Temple's bound for H₉⁸⁺ as a piece of the honeycomb lattice

Nuclei 1–9, each of charge 1, are fixed in the xy plane at (0,0), (0,4), (2,0), (2,4), (3,1), (3,3), (5,1), (5,3) and (6,2), with x in units of 0.6 and y in units of 0.6√3. An electron in ℝ³, at distances r₁, …, r₉ from them, has H = −½Δ − 1/r₁ − … − 1/r₉ in atomic units. We enclose its ground energy E from a trial function's mean ⟨H⟩ and variance σ².

Bounds are rounded outwards (lower ones down, upper ones up), and gaps come from the printed numbers. Each basis's ⟨H⟩ and Eckart's numerator are rounded up, and ρ and Eckart's denominator down.

The point group C₂v makes the sites within {1,2}, {3,4}, {5,6} and {7,8} equivalent. The distances, which the sums use unrounded, are
site | to 1,2 | to 3,4 | to 5,6 | to 7,8 | to 9 | others' charge/distance, summed | ⟨H⟩ in its 1s orbital
1 | 4.16 | 1.2, 4.33 | 2.08, 3.6 | 3.17, 4.33 | 4.16 | 2.85 | −3.16
3 | 1.2, 4.33 | 4.16 | 1.2, 3.17 | 2.08, 3.6 | 3.17 | 3.53 | −3.67
5 | 2.08, 3.6 | 1.2, 3.17 | 2.08 | 1.2, 2.4 | 2.08 | 4.12 | −4.20
7 | 3.17, 4.33 | 2.08, 3.6 | 1.2, 2.4 | 2.08 | 1.2 | 3.87 | −3.98
9 | 4.16 (×2) | 3.17 (×2) | 2.08 (×2) | 1.2 (×2) | – | 3.74 | −3.86

The ground state has no node, so the group leaves it unchanged, and all trial functions below are invariant too. If ρ is at most the next level of that symmetry, then ⟨(H−E)(H−ρ)⟩ ≥ 0, so E ≥ ⟨H⟩ − σ²/(ρ − ⟨H⟩) once ⟨H⟩ < ρ. Birman–Schwinger with N Sturmian shells on each of the 9 sites and a bounded tail certifies these floors under the first three such levels:
N | lowest | second | third | time
2 | −7.15 | −7.00 | −6.79 | 20 ms
4 | −5.06 | −4.53 | −4.04 | 30 ms
6 | −4.80 | −4.09 | −3.49 | 70 ms
8 | −4.76 | −4.02 | −3.39 | 0.2 s
11 | −4.750 | −3.998 | −3.364 | 2.6 s
So take ρ = −4.

As a first trial function u, add up
e^(−1.5rᵢ²) for i = 1,2;
−e^(−0.2rᵢ²) + 3e^(−1.5rᵢ²) for i = 3,4;
3e^(−0.2rᵢ²) + 10e^(−1.5rᵢ²) for i = 5,6;
8e^(−1.5rᵢ²) for i = 7,8;
7e^(−1.5r₉²).
With T = −½Δ and V = T − H, normalized u has ⟨T⟩ = 0.783, ⟨V⟩ = 5.401, ‖Tu‖² = 1.91, 2⟨Tu,Vu⟩ = 10.86 and ⟨V²⟩ = 31.34. So ⟨H⟩ is in [−4.619, −4.618] and σ² = ‖Hu‖² − ⟨H⟩² ≈ 1.91 − 10.86 + 31.34 − 21.33, from unrounded integrals, is at most 1.06, which gives E ≥ −4.619 − 1.06/0.618 ≥ −6.34.

Now give each site Gaussians with exponents 0.04×2.5ʲ, j = 0–31 for s, 1–10 for p, 1–6 for d and 2–4 for f, and keep their combinations of that symmetry; the interval integrals take 33 s. Temple uses the Ritz vector, and Lehmann's bound is Temple's maximized over the basis, which grows in j or in angular momentum, whichever gives the smaller σ². The split is the percentage of σ² within 0.1 of a site, from 0.1 to 1, and beyond 1 (uncertified).
basis | size | ⟨H⟩ | σ² ≤ | split | Temple | Lehmann | its gap/(−E)
s, j≤3 | 20 | −4.632 | 0.984 | 36/52/12 | −6.19 | −6.06 | 30%
s, j≤6 | 35 | −4.702 | 0.536 | 67/26/7 | −5.47 | −5.38 | 14%
s, j≤10 | 55 | −4.703 | 0.209 | 37/45/18 | −5.01 | −4.95 | 5.2%
sp, j≤10 | 145 | −4.743 | 0.0871 | 85/10/5 | −4.87 | −4.86 | 2.5%
sp, j≤15 | 170 | −4.7432 | 0.0213 | 39/40/21 | −4.772 | −4.768 | 0.52%
spd, j≤15 | 254 | −4.7449 | 0.00859 | 91/6/3 | −4.757 | −4.756 | 0.23%
spd, j≤20 | 279 | −4.74491 | 0.00160 | 52/32/16 | −4.7471 | −4.7468 | 0.040%
spd, j≤25 | 304 | −4.744912 | 0.000905 | 16/57/27 | −4.74613 | −4.74577 | 0.018%
spdf, j≤25 | 358 | −4.744948 | 0.000230 | 38/48/14 | −4.74526 | −4.74522 | 0.0057%
spdf, j≤31 | 388 | −4.744948 | 0.000157 | 9/70/21 | −4.74516 | −4.74512 | 0.0036%
In the last row Temple's bound is 0.000157/0.745 ≈ 0.00021 under ⟨H⟩, and beats the Sturmian floor −4.750.

Raising the top exponent from 37253 to 3.6×10⁶ divides σ² by 5.4 and lifts Temple's bound by 0.0099, while the unrounded ⟨H⟩ moves by 8×10⁻⁹. A missing cusp costs variance in proportion to (charge × ψ)² at the site. The best ψ has |ψ| = 0.040 at {1,2}, |ψ| = 0.15 at {3,4}, |ψ| = 0.43 at {5,6}, |ψ| = 0.39 at {7,8} and |ψ| = 0.34 at {9}, which, counting every site, predicts shares of <1%, 5%, 44%, 36% and 14%; within 0.1 of the sites, the row spd, j≤15 has <1%, 5%, 44%, 36% and 15%.

Leaving out some of the 388 functions moves the two unrounded bounds as follows:
left out | ⟨H⟩ rises by | Lehmann falls by
j>10 | 7.4×10⁻⁶ | 0.097
exponents up to 0.1 | 1.2×10⁻⁶ | 1.3×10⁻⁵
p | 0.00055 | 0.0084
d | 0.00018 | 0.0030
f | 3.6×10⁻⁵ | 0.00055
those on {1,2} | 0.00012 | 0.00052
those on {3,4} | 0.0015 | 0.0022
those on {5,6} | 0.014 | 0.037
those on {7,8} | 0.010 | 0.026
those on {9} | 0.0038 | 0.0048

The second level's floor from N = 2, −7.00, is under E itself and can't serve as ρ. With ρ = −4.53 from N = 4, Temple's last gap would be 0.00073 in place of 0.00021. Ignoring symmetry, ρ couldn't exceed the first excited level, about −4.279 (uncertified), which would widen the gap at least 1.5-fold. Lehmann's method with two levels under ρ = −3.37 gives E ≥ −4.74504. Its floor for the second level of this symmetry, with the second Ritz value, puts that level in [−3.98969, −3.98955], which is [0.75525, 0.75549] above E. By Eckart's inequality, at most (⟨H⟩ − E)/(ρ − E) ≤ 9.2×10⁻⁵/0.745 ≤ 0.00013 of the last Ritz vector's squared norm lies outside the true state. Altogether −4.74504 ≤ E ≤ −4.744948.